A ring of 22 squares around 2/5 of a flux quantum

· A B C D ·
· E F G H ·
· I J K L M
N O ○ ○ P ·
Q R S T U V

A flux f = 2/5 threads the hole ○, and the lettered unit squares are field-free, with Neumann walls. Bound the lowest eigenvalue λ₁ of the continuum magnetic Laplacian.

Bounds, including those on the difference between two levels, are rounded outwards (lower ones down, upper ones up). Gaps and that difference come from the printed bounds.

For an upper bound, let ψ have constant modulus, and let its phase change only across the strips from the hole to the outside: P, S and T of length 1; NO of length 2; BFJ and CGK of length 3. They add like resistors, to Σ1/length = 25/6, so λ₁ ≤ (4π/5)²/(22×25/6) ≤ 0.0690.

From below, split ψ into its means on the squares and a remainder, which costs at least π². That gives 1/λ₁ ≤ 1/a + 1/π², where a is the lowest level of the squares' graph Laplacian, with the phase 4π/5 on RS. Less 0.029, that matrix has these Gaussian pivots:

square | neighbours | diagonal | pivot
A | B E | 1.971 | 1.971
B | A C F | 2.971 | 2.464
C | B D G | 2.971 | 2.565
D | C H | 1.971 | 1.581
E | A F I | 2.971 | 2.339
F | B E G J | 3.971 | 2.821
G | C F H K | 3.971 | 2.926
H | D G L | 2.971 | 1.750
I | E J O | 2.971 | 2.399
J | F I K | 2.971 | 1.859
K | G J L | 2.971 | 1.618
L | H K M P | 3.971 | 2.179
M | L | 0.971 | 0.512
N | O Q | 1.971 | 1.971
O | I N R | 2.971 | 1.611
P | L U | 1.971 | 1.004
Q | N R | 1.971 | 1.288
R | O Q S | 2.971 | 0.885
S | R T | 1.971 | 0.841
T | S U | 1.971 | 0.782
U | P T V | 2.971 | 1.030
V | U | 0.971 | 4.5×10⁻⁵

All 22 are positive, so a > 0.029 and λ₁ ≥ 0.0289. On Crouzeix–Raviart triangles of diameter h:

h | edges | Liu's bound | linear Ritz | gap/Ritz | time
1 | 147 | 0.0314 | 0.0391 | 20% | 20 ms
1/2 | 558 | 0.0334 | 0.0366 | 8.7% | 40 ms
1/4 | 2172 | 0.0343 | 0.0356 | 3.7% | 80 ms
1/8 | 8568 | 0.03470 | 0.03520 | 1.4% | 0.4 s

Given Liu's bound on a higher level, Lehmann–Goerisch with quartic elements encloses two.

f | graph bound | given | λ₁ | λ₂ | strips' bound
1/12 | 0.00146 | λ₃ ≥ 0.298 | 0.001791 to 0.001792 | 0.2128 to 0.2129 | π²/3300 ≤ 0.00300
1/6 | 0.00581 | λ₃ ≥ 0.322 | 0.007067 to 0.007068 | 0.1875 to 0.1876 | π²/825 ≤ 0.0120
1/4 | 0.0126 | λ₃ ≥ 0.346 | 0.01548 to 0.01549 | 0.1607 to 0.1608 | 3π²/1100 ≤ 0.0270
1/3 | 0.0215 | λ₃ ≥ 0.367 | 0.02617 to 0.02618 | 0.1361 to 0.1362 | 4π²/825 ≤ 0.0479
2/5 | 0.0289 | λ₃ ≥ 0.38 | 0.03494 to 0.03495 | 0.1200 to 0.1201 | 48π²/6875 ≤ 0.0690
5/12 | 0.0305 | λ₃ ≥ 0.382 | 0.03688 to 0.03689 | 0.1168 to 0.1169 | π²/132 ≤ 0.0748
1/2 | 0.0348 | λ₃ ≥ 0.387 | 0.04207 to 0.04208 | 0.1087 to 0.1088 | 3π²/275 ≤ 0.108

At f = 1/2 they avoid crossing by 0.0666 to 0.0668, and the lower quartic state has these probabilities, in percent and uncertified:

  · 7.2 7.3 7.3 7.2   ·
  · 6.6 6.7 6.7 6.5   ·
  · 5.2 6.0 5.9 5.2 5.3
3.1 3.2   ○   ○ 2.9   ·
2.6 1.8 0.4 0.2 1.2 1.5